Sums of squares for the gap of a qutrit chain with a matrix-product ground state

On an infinite chain with the states |0⟩, |1⟩, |2⟩, Ω has amplitudes ⋯A(s₁)A(s₂)⋯, where
A(0) = [[0,0,0], [2,0,0], [0,1,0]]
A(1) = [[0,3,0], [0,0,−2], [0,0,0]]
A(2) = [[1,0,0], [0,−3,0], [0,0,−3]]
In H = Σhᵢ, each h = P₁ + P₂ + 3P₃ + 3P₄ + P₅ + P₆ + P₇ acts on 3 adjacent sites. The P's project on the spans of these vectors:
P₁: |000⟩
P₂: |111⟩
P₃: |022⟩ + 2|100⟩ − |202⟩; 2|022⟩ − 2|100⟩ − |202⟩ − |220⟩; 3|001⟩ − |022⟩ + |100⟩ − |202⟩; |001⟩ + 3|010⟩ + |022⟩ − |100⟩ + |202⟩ − 2|220⟩
P₄: |020⟩ − |200⟩; 3|002⟩ + |020⟩
P₅: 2|110⟩ − |212⟩ + |221⟩; 2|110⟩ + |122⟩ + |212⟩ − 2|221⟩; 3|011⟩ + |110⟩ − |212⟩ − |221⟩; |011⟩ + 3|101⟩ − |110⟩ − 2|122⟩ + |212⟩ + |221⟩
P₆: |012⟩ − |201⟩; |102⟩ − |210⟩; |012⟩ − |021⟩ + 2|102⟩ + |120⟩ + |210⟩; 7|012⟩ + 93|021⟩ + 22|102⟩ + 16|120⟩ + 8|201⟩ + 22|210⟩ + 24|222⟩
P₇: |112⟩ − |121⟩; |112⟩ + 3|211⟩
Bound the bulk gap Δ.

All bounds are rounded outwards (lower ones down, upper ones up). The percentage width comes from the printed bounds, as does the percentage after “at least”, which is rounded down.

The entries of A(s₁)A(s₂)A(s₃) give the 3-site states that occur in Ω:
(1,1): 6|102⟩ − 18|120⟩ + 6|210⟩ + |222⟩
(1,2): 18|101⟩ − 6|110⟩ + 27|122⟩ − 9|212⟩ + 3|221⟩
(1,3): 18|112⟩ + 18|121⟩ − 6|211⟩
(2,1): 12|010⟩ + 2|022⟩ − 4|100⟩ − 6|202⟩ + 18|220⟩
(2,2): −18|012⟩ + 6|021⟩ + 6|102⟩ + 6|120⟩ − 18|201⟩ + 6|210⟩ − 27|222⟩
(2,3): −12|011⟩ + 4|101⟩ − 18|122⟩ − 18|212⟩ − 18|221⟩
(3,1): 2|002⟩ − 6|020⟩ − 6|200⟩
(3,2): 6|001⟩ − 2|010⟩ + 9|022⟩ + 9|202⟩ + 9|220⟩
(3,3): 6|012⟩ + 6|021⟩ + 6|201⟩ − 27|222⟩
They span 9 of 27 dimensions. Products of length 2 span all 3×3 matrices and 3 sites have exactly 9 zero-energy states. So on any longer stretch those differ only by their end indices, and Ω is the infinite chain's only one.

The transfer map E(X) = ΣA(s)XA(s)ᵀ is [[1,9,0], [4,9,4], [0,1,9]] on X₁₁,X₂₂,X₃₃, [[−3,−6], [2,9]] on X₁₂,X₂₃ (likewise transposed) and −3 on X₁₃ (likewise transposed). From (x + 3)²(x − 13)(x² − 6x − 19)(x² − 6x − 15)² = 0 its top eigenvalue is λ = 13, with left eigenvector L = diag(1, 3, 3) and right R = diag(3, 4, 1). The next in modulus is 8.29, so the correlation length is 2.22.

One site has density matrix [[8,0,0], [0,8,0], [0,0,23]]/39. A single mode Σₓe^(ikx)(Oₓ − ⟨O⟩)Ω is orthogonal to Ω, so Δ is at most its energy f/S, where f and S are the Fourier sums over all x of ⟨O₀†HOₓ⟩ and of the connected Cₓ = ⟨O₀†Oₓ⟩. Leaving out each O that repeats a bound:
O | ⟨O⟩ | C₀, C₁, C₂ | f | k | S | Δ ≤
|0⟩⟨0| | 8/39 | 248/1521, −46/1521, 2/19773 | 0.4565 − 0.2751 cos k − 0.03758 cos 2k | 0 | 0.08708 | 1.66
|0⟩⟨1| | 0 | 8/39, −8/169, 24/2197 | 1.12 − 0.324 cos k + 0.0565 cos 2k | π | 64/195 | 4.58
|0⟩⟨2| | 0 | 23/39, 0, −6/2197 | 2.27 − 0.736 cos k − 0.238 cos 2k | 0 | 428/741 | 2.25
|1⟩⟨0| | 0 | 8/39, −8/169, 24/2197 | 0.419 − 0.122 cos k + 0.0194 cos 2k | π | 64/195 | 1.71
|1⟩⟨2| | 0 | 23/39, 0, −6/2197 | 0.935 − 0.209 cos k − 0.0778 cos 2k | 0 | 428/741 | 1.13
|2⟩⟨0| | 0 | 8/39, 0, −6/2197 | 0.338 − 0.0592 cos k − 0.0403 cos 2k | 0 | 11/57 | 1.24
|2⟩⟨1| | 0 | 8/39, 0, −6/2197 | 0.757 − 0.183 cos k − 0.124 cos 2k | 0 | 11/57 | 2.34
Optimizing a plane wave of one tensor B that replaces the A's on 1, 2, 3, 4 sites (18, 54, 162, 486 parameters, 3 s) gives Δ ≤ 0.268, 0.266, 0.243, 0.240 at k = 0.

Lower bounds. Let εₘ be the least nonzero level of m consecutive terms with open ends. Terms more than 2 apart commute, so their products are ≥ 0, and ‖h‖ ≤ 3. Squaring the block and adding its translates, as Knabe did, then gives Δ ≥ (mεₘ − 2² × 3)/(m − 2), which no length below makes positive. More flexibly, a semidefinite program makes Σᵢⱼhᵢhⱼ/(m − |i − j|) − γΣhᵢ/m + Y⊗1 − 1⊗Y ≥ 0 on the block, where Y acts on the excited states of m − 1 terms, within each class of strings that they connect. Over all translates Y cancels and only distant products are missing, so H² ≥ γH and Δ ≥ γ.
m | largest matrix | εₘ ≥ | unknowns in Y | γ | seconds
3 | 51 | 0.3692 | 458 | fails (≈ −0.092) | 0.3
4 | 141 | 0.3115 | 4210 | 0.126 | 18
5 | 393 | 0.2861 | – | not run | 0.4

What mattered at m = 4. Each version of that inequality is limited by a worst block state (uncertified), whose products at distance 0, 1, … add up to about the best γ, in units of its energy. With Y = 0 it has 10, 30, 29, 31% of its energy on successive terms, whereas Y forces equal shares.
version | % of its energy in the leading parts of h | products by distance | γ
Y = 0 | P₃: 59, P₆: 30, P₅: 9, P₄: 1, the rest: 1 | 2.212, −0.899, −1.978, 0.046 | none
no products beyond distance 2 | P₆: 44, P₃: 33, P₅: 21, P₇: 2, the rest: <1 | 1.6704, −0.5879, −1.0580 | 0.0245
full | P₆: 44, P₃: 31, P₅: 23, P₇: 2, the rest: <1 | 1.632, −0.594, −0.982, 0.070 | 0.126
The best trial state puts ≈0, 1, 27, <1, 30, 36, 6% of its energy in P₁, P₂, P₃, P₄, P₅, P₆, P₇.

So 0.126 ≤ Δ ≤ 0.240, a width of 48% of the upper bound. The level ε₅ exceeds Δ by at least 19%. A ring of 9 sites has gap 0.246 (uncertified), but these bounds are for the infinite chain.